The anatomy of a DQG certificate for H₂PNH₂, (6e, 6o)

The model geometry is C1, with these bond lengths in Å: P–N 1.70; N–H1 1.01; N–H2 1.01; P–H3 1.43; P–H4 1.43. Angles: H1–N–P 123°, H2–N–P 117°, H3–P–N 100°, H4–P–N 103°. Dihedrals: H1–N–P–H3 −58°, H2–N–P–H3 153°, H4–P–N–H1 37°. H is the Coulomb Hamiltonian of 6 electrons in the 6 natural orbitals of a singlet CASSCF/cc-pVDZ solution, with 10 inner orbitals kept full. This finite model is defined by its integrals in double precision, and its lower bounds say nothing about the continuum.

Orbitals (main atomic weights):
1: σ(P–N, P–H4); P 3p 38%, N 2p 37%
2: σ(N–H2); N 2p 52%, H2 1s 36%
3: σ(P–H4); H4 1s 38%, P 3p 30%, N 2p 26%
4: σ*(P–N, P–H4); P 3p 32%, H4 1s 30%, P 3s 12%
5: σ*(N–H2); H2 1s 51%, N 2p 25%
6: σ*(P–N, P–H4); P 3p 44%, N 2p 12%, non-valence 25%

The determinant Φ with occupations |222000⟩ lies at −397.5066 hartree. E is H's lowest singlet eigenvalue, in millihartree (mEh) from there, and −E will be called the correlation energy. Which spin and symmetry blocks of the D, Q and G conditions carry the lower bound, and which squares hold its slack?

Energy bounds are rounded outwards (lower ones down, upper ones up). The gaps and percentages that follow come from the printed numbers, except the channels' shares in Φ and Ψ, which are rounded to add up to 100%.

⟨H⟩ is linear in the one- and two-electron density matrices (the moments), so its minimum under conditions that every state obeys is a lower bound, here certified in interval arithmetic. The minimizing moments are called the optimum. With annihilators a, occupations n = a†a and their total N, ⟨B†B⟩ ≥ 0 for any linear combination B of monomials aa (D), a†a† (Q) or a†a (G). For aaa (T1) or a†aa (T2), the three-electron terms cancel in ⟨B†B + BB†⟩ ≥ 0. T2′ is ⟨B†B + CC†⟩ ≥ 0, where C is of type a†aa and B adds single annihilators to it. The moments are spin-invariant, and obey the sum rules ⟨X(N − 6)⟩ = ⟨XS_z⟩ = 0 for X = 1 or a†a. So the 6 electrons form 6 singlet and 9 triplet pairs, as do the 6 holes. The singlet operators are P(p,q) = (a_p↑a_q↓ + a_q↑a_p↓)/√2, P(p,p) = a_p↑a_p↓ and C(p,q) = (a†_p↑a_q↑ + a†_p↓a_q↓)/√2, and the triplets are represented by R(p,q) = a_p↑a_q↑ and M(p,q) = a†_p↑a_q↓. Each condition thus splits into a singlet and a triplet channel, which are matrices with a row for each operator.

Full CI (175 singlet functions) gives a state Ψ with the leading weights |222000⟩ 0.971, |202020⟩ 0.0059, |121101⟩ 0.0056, |220200⟩ 0.0039, |022200⟩ 0.0022, |220002⟩ 0.0019 and occupations 1.983, 1.981, 1.977, 0.024, 0.019, 0.016. Ψ proves E ≤ −54.8001 and is numerically exact, so a lower bound's gap to that is its own slack. DQG gives E ≥ −56.444 in 0.2 s, a gap of 1.6439 mEh, or 3.0% of the correlation energy.

The multipliers found write H − L = Σ w B†B, with L the bound and w ≥ 0 in mEh, up to the sum rules and the spin average. So in Φ the squares add up to −L = 56.444 mEh. These are the largest, with the leading terms of each normalized B (all such details are uncertified).
block | terms of B that annihilate Φ | its other terms | w | ⟨B†B⟩ in Φ | product
G singlet | 0.49 C(2,5) + 0.34 C(1,6) + 0.31 C(1,4) + … | −0.20 C(2,2) + 0.17 C(3,3) + 0.08 C(5,2) + 0.05 C(6,1) + 0.04 C(4,1) + … | 1476 | 0.014 | 20.7
G triplet | 0.54 M(3,6) + 0.49 M(1,4) + 0.40 M(2,5) + … | −0.06 M(4,1) − 0.05 M(6,3) − 0.04 M(5,2) − 0.02 M(6,1) + 0.02 M(4,2) + … | 638 | 0.0091 | 5.81
Q singlet | 0.69 P†(3,3) − 0.61 P†(1,3) + 0.34 P†(1,1) + … | 0.07 P†(4,4) − 0.05 P†(4,6) + 0.04 P†(6,6) + 0.03 P†(4,5) − 0.02 P†(5,6) + … | 487 | 0.010 | 4.87
G singlet | 0.72 C(2,5) + 0.29 C(5,5) − 0.21 C(2,4) + … | 0.32 C(2,2) − 0.19 C(3,3) − 0.13 C(1,1) + 0.06 C(5,2) + … | 1021 | 0.0047 | 4.80
That is 64% of the sum.

In Ψ they add up to the gap, and the bound would be exact if every B annihilated Ψ. These are the largest there.
block | terms of B that annihilate Φ | its other terms | w | ⟨B†B⟩ in Ψ | product
G singlet | 0.42 C(5,6) + 0.37 C(2,3) + 0.36 C(5,4) + … | −0.28 C(2,2) + 0.17 C(1,1) + 0.11 C(3,3) + … | 177 | 0.0011 | 0.195
G singlet | 0.40 C(4,6) + 0.33 C(2,5) + 0.28 C(1,3) + … | −0.30 C(2,2) + 0.23 C(1,1) + 0.07 C(3,3) + … | 547 | 0.00031 | 0.170
G singlet | 0.72 C(2,5) + 0.29 C(5,5) − 0.21 C(2,4) + … | 0.32 C(2,2) − 0.19 C(3,3) − 0.13 C(1,1) + 0.06 C(5,2) + … | 1021 | 0.00017 | 0.174
G singlet | 0.49 C(2,5) + 0.34 C(1,6) + 0.31 C(1,4) + … | −0.20 C(2,2) + 0.17 C(3,3) + 0.08 C(5,2) + 0.05 C(6,1) + 0.04 C(4,1) + … | 1476 | 0.00011 | 0.162
That is 43% of the sum.

Each channel's share of those two sums, over all its squares before rounding, and the bound without it:
channel | rows | in Φ | in Ψ | E ≥ without it | factor on the gap
D singlet | 21 | 7% | 5% | −57.62 | ×1.72
D triplet | 15 | < 1% | 2% | −56.482 | ×1.02
Q singlet | 21 | 14% | 8% | −57.63 | ×1.72
Q triplet | 15 | < 1% | 5% | −56.514 | ×1.04
G singlet | 36 | 56% | 60% | −135.3 | ×49.0
G triplet | 36 | 23% | 20% | −60.15 | ×3.25

Without the G singlet, the optimum violates G, for example on orbitals 2 [σ(N–H2)], 3 [σ(P–H4)], 4 [σ*(P–N, P–H4)] and 5 [σ*(N–H2)]. Take B₁ = a†₅↓a₂↓, B₂ = a†₂↑a₅↑ and B₃ = a†₃↓a₄↓.
rounded mean of | Ψ | optimum
B₁†B₁ = n₂↓(1−n₅↓) = n₂↓ − n₂↓n₅↓ | 0.989 | 0.971
B₂†B₂ = (1−n₂↑)n₅↑ = n₅↑ − n₂↑n₅↑ | 0.008 | 0.028
B₃†B₃ = (1−n₃↓)n₄↓ = n₄↓ − n₃↓n₄↓ | 0.007 | 0.017
B₁†B₂ = a†₂↓a₅↓a†₂↑a₅↑ = a†₂↑a†₂↓a₅↓a₅↑ | −0.077 | −0.154
B₁†B₃ = a†₂↓a₅↓a†₃↓a₄↓ = −a†₂↓a†₃↓a₅↓a₄↓ | −0.012 | −0.133
B₂†B₃ = a†₅↑a₂↑a†₃↓a₄↓ = −a†₃↓a†₅↑a₄↓a₂↑ | 0.002 | 0.001
For B = B₁ + 3B₂ + 3B₃, the last column gives ⟨B†B⟩ = 0.971 + 9×0.028 + 9×0.017 − 6×0.154 − 6×0.133 + 18×0.001 = −0.328, against 0.626 in Ψ.

Without the G triplet, the optimum violates G, for example on orbitals 4, 6 [σ*(P–N, P–H4)]. Take B₁ = a†₆↑a₄↓ and B₂ = a†₄↑a₆↓.
rounded mean of | Ψ | optimum
B₁†B₁ = n₄↓(1−n₆↑) = n₄↓ − n₄↓n₆↑ | 0.0085 | 0.0043
B₂†B₂ = (1−n₄↑)n₆↓ = n₆↓ − n₄↑n₆↓ | 0.0044 | 0.0023
B₁†B₂ = a†₄↓a₆↑a†₄↑a₆↓ = −a†₄↑a†₄↓a₆↓a₆↑ | −0.0040 | −0.0040
In the last column the cross term's size exceeds the Cauchy–Schwarz limit √(0.0043×0.0023) = 0.0031. For B = B₁ + B₂, ⟨B†B⟩ = 0.0043 + 0.0023 − 2×0.0040 = −0.0014, against 0.0049 in Ψ.

Without the Q singlet, the optimum violates Q, for example on orbitals 1 [σ(P–N, P–H4)], 2 [σ(N–H2)] and 5 [σ*(N–H2)]. Take B₁ = a†₅↑a†₅↓, B₂ = a†₂↑a†₂↓ and B₃ = a†₁↑a†₁↓.
rounded mean of | Ψ | optimum
B₁†B₁ = (1−n₅↑)(1−n₅↓) = 1 − n₅↑ − n₅↓ + n₅↑n₅↓ | 0.9874 | 0.9876
B₂†B₂ = (1−n₂↑)(1−n₂↓) = 1 − n₂↑ − n₂↓ + n₂↑n₂↓ | 0.0075 | 0.0074
B₃†B₃ = (1−n₁↑)(1−n₁↓) = 1 − n₁↑ − n₁↓ + n₁↑n₁↓ | 0.0039 | 0.0023
B₁†B₂ = a₅↓a₅↑a†₂↑a†₂↓ = a†₂↑a†₂↓a₅↓a₅↑ | −0.0774 | −0.0815
B₁†B₃ = a₅↓a₅↑a†₁↑a†₁↓ = a†₁↑a†₁↓a₅↓a₅↑ | −0.0072 | −0.0150
B₂†B₃ = a₂↓a₂↑a†₁↑a†₁↓ = a†₁↑a†₁↓a₂↓a₂↑ | 0.0008 | −0.0041
For B = B₁ + 7B₂ + 6B₃, the last column gives ⟨B†B⟩ = 0.9876 + 49×0.0074 + 36×0.0023 − 14×0.0815 − 12×0.0150 − 84×0.0041 = −0.2324, against 0.3925 in Ψ.

Without the D singlet, the optimum violates D, for example on orbitals 2 [σ(N–H2)], 5 [σ*(N–H2)] and 6 [σ*(P–N, P–H4)]. Take B₁ = a₂↓a₂↑, B₂ = a₅↓a₅↑ and B₃ = a₆↓a₆↑.
rounded mean of | Ψ | optimum
B₁†B₁ = n₂↑n₂↓ | 0.9883 | 0.9884
B₂†B₂ = n₅↑n₅↓ | 0.0064 | 0.0065
B₃†B₃ = n₆↑n₆↓ | 0.0031 | 0.0016
B₁†B₂ = a†₂↑a†₂↓a₅↓a₅↑ | −0.0774 | −0.0814
B₁†B₃ = a†₂↑a†₂↓a₆↓a₆↑ | −0.0042 | −0.0160
B₂†B₃ = a†₅↑a†₅↓a₆↓a₆↑ | 0.0009 | −0.0025
For B = B₁ + 7B₂ + 6B₃, the last column gives ⟨B†B⟩ = 0.9884 + 49×0.0065 + 36×0.0016 − 14×0.0814 − 12×0.0160 − 84×0.0025 = −0.1771, against 0.3551 in Ψ.

Adding three-index channels to DQG, one at a time:
added | rows | E ≥ | gap closed | seconds
T1 doublet | 70 | −55.117 | 81% | 0.3
T1 quartet | 20 | −56.355 | 5.4% | 0.2
T2′ doublet | 222 | −54.8506 | 97% | 1.7
T2′ quartet | 90 | −55.122 | 80% | 0.4
all four | 402 | −54.8502 | 97% | 1.9